Band minimum with Rashba spin–orbit coupling, in a rectangular lattice with plane group pm

A spin-½ particle in the infinite plane has H = p² + 0.5 p₁σy − 0.5 p₂σx + V, where p₁ and p₂ are the components of −i∇ along ∇x and across it (on the side of ∇y), and

V = −0.2 C₁ + 0.2 C₂ + 0.2 C₃
C₁ = sin y
C₂ = cos x
C₃ = cos x cos y

The coordinates are the phases bᵢ·r of the cell's reciprocal basis, so ∇² = ∂x² + 0.75∂y², with energies in units of ħ²b₁²/2m. Reciprocal vectors G = (h, j) have integer entries, and |G|² = h² + 0.75j². Bound its least energy E₁ over all Bloch vectors.

Bounds are rounded outwards (lower ones down, upper ones up), and squared distances are rounded up. Percentages come from the printed numbers.

Term by term V ≥ −(0.2×1 + 0.2×1 + 0.2×1) = −0.6, and subdividing the cell proves V ≥ v = −0.483. First bound E₀, the least energy of p² + V, whose eigenfunction is positive and so fully symmetric.

function | t = p² | mean square
f₁ = 1 | 0 | 1
f₂ = sin y | 0.75 | 1/2
f₃ = cos x | 1 | 1/2
f₄ = cos x cos y | 1.75 | 1/4
f₅ = cos x sin y | 1.75 | 1/4
f₆ = cos 2y | 3 | 1/2
f₇ = cos x sin 2y | 4 | 1/4

C₁f₁ = f₂
C₂f₁ = f₃
C₃f₁ = f₄
Vf₁ = −0.2 f₂ + 0.2 f₃ + 0.2 f₄
C₁f₂ = (1/2) f₁ − (1/2) f₆
C₂f₂ = f₅
C₃f₂ = (1/2) f₇
Vf₂ = −0.1 f₁ + 0.2 f₅ + 0.1 f₆ + 0.1 f₇

Orthogonal to f₁ and f₂, p² + V ≥ t + v ≥ 0.75 − 0.483 = 0.267. So E = −0.067 is a lower bound if the Schur complement of p² + V − E on f₁ and f₂ is nonnegative. Each other function lowers that by at most the product of its couplings over t + v − E, which leaves [[a, b], [b, c]], with
a = 0.067 − 0.02/0.584 − 0.01/1.334 ≥ 0.0252
c = 0.4085 − 0.01/1.334 − 0.005/2.584 − 0.0025/3.584 ≥ 0.3983
b = −0.1
As a > 0 and ac ≥ b², E₀ ≥ −0.067. From above, f₁ + u f₂ has energy (−0.2 u + 0.375 u²)/(1 + 0.5 u²), and u = 0.26 gives E₀ ≤ −0.025. More functions give −0.05153 ≤ E₀ ≤ −0.05152.

Without V the least energy is min [p² − 0.5 |p|] = −0.0625, so E₁ ≥ −0.5455. Multiplying the minimizing spinor plane wave by that eigenfunction gives E₁ ≤ E₀ − 0.0625 ≤ −0.1140. Completing squares, H = (p₁ + 0.25σy)² + (p₂ − 0.25σx)² − 0.125 + V. A gauge field, even a matrix one, can't bring the kinetic energy below that of the spinor's modulus, so this diamagnetic inequality gives E₁ ≥ E₀ − 0.125 ≥ −0.1766. Or give a share s of p² to the spin terms and the rest to V, and add the two parts' least energies. These rows include the best of s = 0.1, 0.2, …, 0.9:

s | spin part ≥ | lattice part ≥ | E₁ ≥
0.4 | −0.1563 | −0.0835 | −0.2398
0.6 | −0.1042 | −0.1190 | −0.2232
0.8 | −0.0782 | −0.1947 | −0.2729

V's symmetries, with the spin turned to match, and time reversal leave 1/4 of the zone, a quadrilateral with corners Γ = (0, 0), Y = (0, 1/2), X = (1/2, 0) and S = (1/2, 1/2). Keep 82 spinor waves, and use H ≥ p² − 0.5 |p| − 0.483 on the rest, with |p| ≥ |G| − max |k|, in a Schur complement at energy 0.5, to get a lower matrix. Cut the domain into cells, and let μ be the lower matrix's least eigenvalue at k, which is at most the lowest band there. For any point c, μ − |k − c|² is concave in k, so its least value at the corners bounds the whole cell. With rounded entries, eight triangles give E₁ ≥ −0.1357:

corners | μ there | c | squared distance to c | least difference
Γ, (0, 1/4), (1/4, 1/4) | −0.0697, −0.1186, −0.1205 | (0.13, 0.25) | 0.0638, 0.0169, 0.0144 | −0.1355
Γ, (1/4, 0), (1/4, 1/4) | −0.0697, −0.1224, −0.1205 | (0.23, 0.12) | 0.0637, 0.0112, 0.0131 | −0.1336
(0, 1/4), Y, (1/8, 3/8) | −0.1186, −0.0909, −0.1164 | (0.06, 0.31) | 0.0063, 0.0307, 0.0074 | −0.1249
(0, 1/4), (1/8, 3/8), (1/4, 1/4) | −0.1186, −0.1164, −0.1205 | (0.13, 0.25) | 0.0169, 0.0118, 0.0144 | −0.1355
(1/4, 0), X, (1/4, 1/4) | −0.1224, −0.0657, −0.1205 | (0.26, 0.12) | 0.0109, 0.0684, 0.0128 | −0.1341
(1/4, 1/4), Y, (1/4, 1/2) | −0.1205, −0.0909, −0.1002 | (0.16, 0.34) | 0.0142, 0.0448, 0.0273 | −0.1357
(1/4, 1/4), (1/4, 1/2), S | −0.1205, −0.1002, −0.0305 | (0.25, 0.32) | 0.0037, 0.0243, 0.0868 | −0.1245
(1/4, 1/4), X, S | −0.1205, −0.0657, −0.0305 | (0.32, 0.2) | 0.0068, 0.0624, 0.0999 | −0.1304

Ritz's value at about (0.197, 0.203), found by the bisection below, gives E₁ ≤ −0.123980. The slack is the distance to the best upper bound, as a share of E₀ − E₁ ≈ 0.0725. Now bisect the worst cell repeatedly, each half keeping its parent's bound if that is better. Here the corner values and distances aren't rounded.

method | E₁ ≥ | slack | time
diamagnetic | −0.1766 | 73% | –
sharing, s = 0.6 | −0.2232 | 137% | –
two triangles | −0.1637 | 55% | 11 ms
eight triangles | −0.1352 | 15% | 69 ms
30 triangles | −0.1254 | 2.0% | 0.3 s
120 triangles | −0.123982 | 0.0028% | 1.2 s

So −0.123982 ≤ E₁ ≤ −0.123980. At Γ the band is at least −0.0697, so the minimum isn't there. The spin terms gain between 1.15 and 1.16 times what they do without V. At other couplings:

spin–orbit terms times | E₀ − E₁ | without V | a near-best k
0.5 | [0.0177, 0.0178] | 0.0156 | (0.13, 0)
1 | [0.0724, 0.0725] | 0.0625 | (0.20, 0.20)
1.5 | [0.1755, 0.1756] | 0.1406 | (0.25, 0.50)